Casimir inequalities for a spin-(1, 1, ½, ½) Heisenberg strip with four sites, one square and four heptagons per cell

Each cell n ∈ ℤ has spins aₙ, bₙ, cₙ and dₙ of lengths 1, 1, ½ and ½ (ħ = 1), and

H = Σₙ [aₙ·dₙ + cₙ·bₙ₊₁ + 4 (aₙ·aₙ₊₁ + bₙ·bₙ₊₁ + dₙ·cₙ₊₁) + bₙ·aₙ₊₁].

Bound the ground-state energy per cell, e, in exact rationals by adding angular momenta.

Bounds are rounded outwards (lower ones down, upper ones up), but a fraction's decimal after ≈ is rounded to the nearest. The gap and percentages come from the printed bounds, and the one after “at most” is rounded up.

Averaged over n, let x = ⟨aₙ·dₙ + cₙ·bₙ₊₁⟩/2, y = ⟨aₙ·aₙ₊₁ + bₙ·bₙ₊₁⟩/2, z = ⟨bₙ·aₙ₊₁⟩ and u = ⟨dₙ·cₙ₊₁⟩, so that e = 2x + 8y + z + 4u. A block here is two groups of spins, with one coupling inside each and one between them. The pairs in a group of total length A add up to [A(A + 1) − Σs(s + 1)]/2, and groups of lengths A ≥ B have a scalar product in [−B(A + 1), AB]. A block's lowest level, averaged over its images under the lattice's symmetries, is a linear inequality on the means, and a linear program combines these.

Single bonds give x ≥ −1, y ≥ −2, z ≥ −2 and u ≥ −3/4, so e ≥ −2 − 16 − 2 − 3 = −23.

Blocks of three spins:
- d₁·(a₁ + c₂) ≥ −½×(3/2 + 1), so x + u ≥ −5/4 (the last optimum had −7/4).
- a₂·(a₁ + a₃) ≥ −1×(2 + 1), so y ≥ −3/2 (was −2).
- a₂·(a₁ + b₁) ≥ −1×(2 + 1), so y + z ≥ −3 (was −4).
Then e = 2(x + u) + 7y + (y + z) + 2u ≥ −5/2 − 21/2 − 3 − 3/2 = −35/2 = −17.5. An optimal point is x = −1/2, y = −3/2, z = −3/2, u = −3/4.

Blocks of four spins:
- a₂·(a₁ + b₁ + a₃) ≥ −1×(3 + 1), so 2y + z ≥ −4 (was −9/2).
Then e = 2(x + u) + 6y + (2y + z) + 2u ≥ −5/2 − 9 − 4 − 3/2 = −17. An optimal point is x = −1/2, y = −3/2, z = −1, u = −3/4. Such blocks of five or six gain nothing in x, y, z and u alone.

All two-group blocks of up to six among nine consecutive spins (ordered a₁, b₁, c₁, d₁, a₂, …), with 20 unknowns, give e ≥ −443/27 ≈ −16.4074 from 13 inequalities, a separate certificate that is not printed.

From above, take products of blocks in which two groups at full length are coupled to their least total spin. The projection theorem gives the moments, and a bond between blocks has their product. Periods of 1 and 2 cells were searched.
- Single spins, repeated every two cells: point a₁, b₁, c₁, c₂ up and d₁, a₂, b₂, d₂ down. Then x = (−2×1/2 + 2×1/2)/4 = 0, y = −1, z = −1 and u = −1/4, so e ≤ −10.
- Pairs, repeated every two cells: couple d₁ with c₂ to a singlet, so that ⟨d₁·c₂⟩ = −3/4; likewise d₂ with c₃; point a₁, b₁ up and a₂, b₂ down. Then x = 0, y = −1, z = −1 and u = −3/4, so e ≤ −12.
- Up to five spins: nothing lower was found.

Numerically, locally translation-invariant density matrices on 9 spins certify e ≥ −17.292 (2 s for the best cluster tried), and a matrix-product state of bond dimension 32 certifies e ≤ −14.717 (2 s). The gap between the rational bounds −443/27 (from all two-group blocks) and −12 is 4.41, about 30% of |e| ≈ 14.717. By the numerical bounds, the rational lower bound's own error is at most 39% of that gap.

The matrix-product state has x = −0.0554, y = −1.3512, z = −0.8164 and u = −0.7452 (uncertified). Its excess over −17, which includes its own error, is the sum of each inequality's slack times its multiplier:

inequality | slack | multiplier | product
x + u ≥ −5/4 | 0.4494 | 2 | 0.8988
y ≥ −3/2 | 0.1488 | 6 | 0.8928
2y + z ≥ −4 | 0.4812 | 1 | 0.4812
u ≥ −3/4 | 0.0048 | 2 | 0.0096

These products, from the rounded means, add up to 2.2824.

With coupling J on the y and u bonds, e = 2x + 2Jy + z + Ju. Keep to coupled pairs. Other blocks then matter too:
- a₂·(b₁ + d₂) ≥ −1×(3/2 + 1), so x + z ≥ −5/2.
- a₂·(a₁ + b₁ + d₂) ≥ −1×(5/2 + 1), so x + y + z ≥ −7/2.
- a₂·(a₁ + b₁ + d₂ + a₃) ≥ −1×(7/2 + 1), so x + 2y + z ≥ −9/2.

J | optimal x, y, z, u | e ≥
0 to 1 | −1, −1, −3/2, −1/4 | −7/2 − (9/4)J
1 to 8 | −1/2, −3/2, −1, −3/4 | −2 − (15/4)J